Blume–Emery–Griffiths model on the hexagonal lattice of chains, with J₁, J₂, J₃, J₄, K₁ and D

The infinite hexagonal lattice of chains consists of the integer points (x, y, z), with metric R² = 3x² + 3xy + 3y² + 2z². Each site has a spin S = 0 or ±1, and H = Σ J SᵢSⱼ + Σ K Sᵢ²Sⱼ² + Σ D Sᵢ², counting each pair once, with couplings labelled by symmetry class.

class | R² | example | pairs per site
1 | 2 | (0,0,0) to (0,0,1) | 1
2 | 3 | (0,0,0) to (1,0,0) | 3
3 | 5 | (0,0,0) to (1,0,1) | 6
4 | 8 | (0,0,0) to (0,0,2) | 1

Bound the ground-state energy per site, E₀, for (J₁, J₂, J₃, J₄, K₁, D) = (3, 1, −1, 1, 1, 1), (10, 7, 2, 5, 5, 14), (10, 8, 2, 6, 7, 5) and (4, 4, 1, −1, 3, 5).

With spatial averages Q = ⟨S²⟩, C = ⟨SᵢSⱼ⟩ and X = ⟨Sᵢ²Sⱼ²⟩, the energy per site is E = J₁C₁ + 3J₂C₂ + 6J₃C₃ + J₄C₄ + K₁X₁ + DQ. An inequality that holds in every state of a small cluster can be averaged over all the cluster's symmetry images. That makes it a linear constraint on these moments in any configuration, periodic or not. Below, a, b, c, … are the values on a cluster's sites, in order, and brackets give the classes of their pairs. Each step adds a constraint that the last optimum violates, and minimizes E again. The steps were picked from a wider search, with the final certificate known.

For (3, 1, −1, 1, 1, 1), E = Q + 3C₁ + 3C₂ − 6C₃ + C₄ + X₁. Term by term, E ≥ −13 at the moments (Q, C₁, C₂, C₃, C₄, X₁) = (0, −1, −1, 1, −1, 0).
On the pair a (0,0,0), b (1,0,1) [in class 3], the integer N = a−b has ⟨N⟩ = 0 and ⟨N²⟩ = 2Q − 2C₃, so N(N−1) ≥ 0 gives L₁ = Q − C₃ ≥ 0. It was −1 at the last optimum; now linear programming gives E ≥ −12 at (1, −1, −1, 1, −1, 0).
On (0,0,0), (0,0,1) [in class 1], ab + a²b² ≥ 0 in all 3² states, so L₂ = C₁ + X₁ ≥ 0. It was −1; now E ≥ −11 at (1, −1, −1, 1, −1, 1).
On the triangle a (0,0,0), b (0,1,0), c (1,0,1) [ab in class 2; ac, bc in 3], (a+b−2c)(a+b−2c−1) ≥ 0 gives L₃ = 3Q + C₂ − 4C₃ ≥ 0. It was −2; now E ≥ −8 at (1, −1, −1, 1/2, −1, 1).
On the sites of L₃, ab − ac − bc ≥ −1 in all 3³ states, so L₄ = 1 + C₂ − 2C₃ ≥ 0. It was −1; now E ≥ −17/3 at (1/3, −1, −1, 0, −1, 1).
On the sites of L₂, a² + b² − 2a²b² ≥ 0 in all 3² states, so L₅ = Q − X₁ ≥ 0. It was −2/3; now E ≥ −5 at (1, −1, −1, 0, −1, 1).
On (0,0,0), (0,0,1), (0,0,2) [ab, bc in 1; ac in 4], a² + 2b² + c² + 2ab + 2ac + 2bc − a²b² − b²c² ≥ 0 in all 3³ states, so L₆ = 2Q + 2C₁ + C₄ − X₁ ≥ 0. It was −2; now E ≥ −11/3 at (1, −1/3, −1, 0, −1, 1/3).
On the sites of L₂, −a² − b² + a²b² ≥ −1 in all 3² states, so L₇ = 1 − 2Q + X₁ ≥ 0. It was −2/3; now E ≥ −7/2 at (1/2, 0, −1, 0, −1, 0).
On (0,0,0), (1,0,0), (0,1,0) [all pairs in class 2], ab + ac + bc ≥ −1 in all 3³ states, so L₈ = 1 + 3C₂ ≥ 0. It was −2; now E ≥ −31/9 at (5/9, −1/9, −1/3, 1/3, −7/9, 1/9).
On a (0,0,−1), b (0,0,0), c (1,0,0), d (0,1,0), e (0,0,1), add these lines, whose means follow the arrows:
  a² + c² + d² + e² → 4Q
  ab + be → 2C₁
  2cd − (bc + bd) → 0, in class 2
  −2(ac + ad + ce + de) → −8C₃
  2ae → 2C₄
Over 3⁵ states the least sum is 0, so L₉ = 2Q + C₁ − 4C₃ + C₄ ≥ 0. It was −10/9; now E ≥ −19/6 at (5/6, −2/3, −1/3, 1/3, 1/3, 2/3).
The certificate is E + 19/6 = (5/4)L₂ + (5/2)L₄ + (3/4)L₆ + (1/2)L₇ + (1/6)L₈ + (1/4)L₉, in which no term is negative. From above, a search of periodic cells suggests S = 0 where 4x − 4y − z ≡ 0, 6 mod 12; S = −1 for 1, 3, 5, 8, 10; otherwise S = +1 (12-site cell). Per cell SᵢSⱼ sums to −8 over 12, −12 over 36, 24 over 72 and 4 over 12 pairs, which matches the optimum, so E₀ = −19/6.
Relative to the ordering energy (a uniformly random configuration’s energy minus this one’s), 10/9 + 19/6 = 77/18, the gap went 230%, 206%, 183%, 113%, 58%, 43%, 12%, 7.8%, 6.5%, 0, and dropping one constraint reopens it to 19% (L₂), 19% (L₄), 12% (L₆), 3.9% (L₇), 7.8% (L₈) or 6.5% (L₉). For general couplings the multipliers are (2J₁ − 4J₄ + 2K₁ + D)/4 on L₂, (2J₁ − 6J₃ − 4J₄ − 2K₁ − D)/2 on L₄, (2J₁ − 2K₁ − D)/4 on L₆, (2J₄ − D)/2 on L₇, (6J₂ + 6J₃ + 4J₄ + 2K₁ + D − 2J₁)/6 on L₈ and (4J₄ + 2K₁ + D − 2J₁)/4 on L₉. Varying K₁ alone, the proof holds for 1/2 ≤ K₁ ≤ 5/2. Below 1/2 the structure is beaten by S = −1 where y + z ≡ 0 mod 2; otherwise S = +1 (2-site cell), with moments (1, −1, −1/3, 1/3, 1, 1).

For (10, 7, 2, 5, 5, 14), E = 14Q + 10C₁ + 21C₂ + 12C₃ + 5C₄ + 5X₁. With L₁ to L₉, E ≥ −19 at (0, 0, −1/3, −1, 0, 0).
On (0,0,0), (1,0,0) [in class 2], a² + b² + 2ab ≥ 0 in all 3² states, so L₁₀ = Q + C₂ ≥ 0. It was −1/3; now E ≥ −53/3 at (1/3, 0, −1/3, −1, −2/3, 0).
On (0,0,0), (1,0,1), (0,0,2) [ab, bc in 3; ac in 4], a² + c² + ab + 2ac + bc ≥ 0 in all 3³ states, so L₁₁ = Q + C₃ + C₄ ≥ 0. It was −4/3; now E ≥ −38/3 at (1/3, −1/3, −1/3, −1, 2/3, 1/3).
On the tetrahedron a (0,0,0), b (1,0,0), c (0,1,0), d (0,0,1) [ad in 1; ab, ac, bc in 2; bd, cd in 3], a² + b² + c² + 2ab + 2ac + ad + 2bc + bd + cd ≥ 0 in all 3⁴ states, so L₁₂ = 3Q + C₁ + 6C₂ + 2C₃ ≥ 0. It was −10/3; now E ≥ −21/10 at (4/5, −3/5, 1/30, −1, 1/5, 3/5).
On a (0,0,0), b (1,0,0), c (0,1,0), d (0,0,1), e (1,0,1), f (0,1,1), add:
  ad + be + cf → 3C₁
  ab + ac + bc + de + df + ef → 6C₂
  ae + af + bd + bf + cd + ce → 6C₃
  a²d² + b²e² + c²f² → 3X₁
Over 3⁶ states the least sum is −1, so L₁₃ = 1 + 3C₁ + 6C₂ + 6C₃ + 3X₁ ≥ 0. It was −24/5; now E ≥ −9/10 at (7/15, −2/15, −7/30, 1/15, −8/15, 2/15).
On the sites of L₆, a² + c² + ab + 2ac + bc ≥ 0 in all 3³ states, so L₁₄ = Q + C₁ + C₄ ≥ 0. It was −1/5; now E ≥ −1/2 at (2/9, −1/9, −1/18, −1/9, −1/9, 1/9).
The certificate is E + 1/2 = (7/2)L₂ + 3L₁₁ + 3L₁₂ + (1/2)L₁₃ + 2L₁₄. Take S = −1 where 4x − 4y + 3z ≡ 0, 2 mod 12; S = +1 for 6, 8; otherwise S = 0 (12-site cell). Per cell SᵢSⱼ sums to 0 over 12, −6 over 36, 0 over 72 and −4 over 12 pairs, and the moments are (1/3, 0, −1/6, 0, −1/3, 0), so E₀ = −1/2.
Relative to the ordering energy, 104/9 + 1/2 = 217/18, the gap went 153%, 142%, 101%, 13%, 3.3%, 0, and dropping one constraint reopens it to 3.2% (L₂), 15% (L₁₁), 15% (L₁₂), 13% (L₁₃) or 3.3% (L₁₄). The simpler choice of S = 0 everywhere has moments (0, 0, 0, 0, 0, 0), so the certificate's nonzero term is L₁₃ = 1, and it lies (1/2)·1 = 1/2 above the lower bound.

For (10, 8, 2, 6, 7, 5), E = 5Q + 10C₁ + 24C₂ + 12C₃ + 6C₄ + 7X₁. With L₁ to L₁₄, E ≥ −19/3 at (2/3, 0, −1/3, 0, −2/3, 1/3).
The certificate is E + 19/3 = 4L₇ + (4/3)L₈ + (4/3)L₁₁ + (7/3)L₁₂ + L₁₃ + (14/3)L₁₄. Take S = −1 where 4x − 4y + 3z ≡ 0, 2, 5, 7 mod 12; S = +1 for 1, 6, 8, 11; otherwise S = 0 (12-site cell). Per cell SᵢSⱼ sums to 0 over 12, −12 over 36, 0 over 72 and −8 over 12 pairs, which matches the optimum, so E₀ = −19/3.
Relative to the ordering energy, 58/9 + 19/3 = 115/9, dropping one constraint reopens the gap to 6.1% (L₇), 1.7% (L₈), 5.2% (L₁₁), 3.0% (L₁₂), 11% (L₁₃) or 8.3% (L₁₄). As C₁ = −L₇ + (2/3)L₈ − (2/3)L₁₁ − (2/3)L₁₂ + (1/3)L₁₃ + (2/3)L₁₄, any configuration within ε of E₀ has −(1/2)ε ≤ C₁ ≤ (1/2)ε.

For (4, 4, 1, −1, 3, 5), E = 5Q + 4C₁ + 12C₂ + 6C₃ − C₄ + 3X₁. With L₁ to L₁₄, E ≥ −3/2 at (0, 0, 1/12, −1/4, 1, 0).
On (0,0,0), (0,0,2) [in class 4], (a−b)(a−b−1) ≥ 0 gives L₁₅ = Q − C₄ ≥ 0. It was −1; now E ≥ −3/4 at (1/2, 0, −7/24, 1/8, 1/2, 0).
On the sites of L₈, a² + b² + c² + 2ab + 2ac + 2bc ≥ 0 in all 3³ states, so L₁₆ = Q + 2C₂ ≥ 0. It was −1/12; now E ≥ −2/3 at (1/3, 0, −1/6, 0, 1/3, 0).
The certificate is E + 2/3 = L₂ + L₁₂ + (2/3)L₁₃ + L₁₅ + L₁₆. Take S = −1 where 2x − 2y + 3z ≡ 0, 1 mod 6; S = +1 for 2, 3; otherwise S = 0 (6-site cell). Per cell SᵢSⱼ sums to −2 over 6, −6 over 18, 6 over 36 and 4 over 6 pairs, and the moments are (2/3, −1/3, −1/3, 1/6, 2/3, 1/3), so E₀ = −2/3.
Relative to the ordering energy, 14/3 + 2/3 = 16/3, the gap went 16%, 1.6%, 0, and dropping one constraint reopens it to 6.3% (L₂), 6.3% (L₁₂), 44% (L₁₃), 16% (L₁₅) or 1.6% (L₁₆). The simpler choice of S = 0 everywhere has moments (0, 0, 0, 0, 0, 0), so the certificate's nonzero term is L₁₃ = 1, and it lies (2/3)·1 = 2/3 above the lower bound.

The searches whose results were kept took 0.7 s.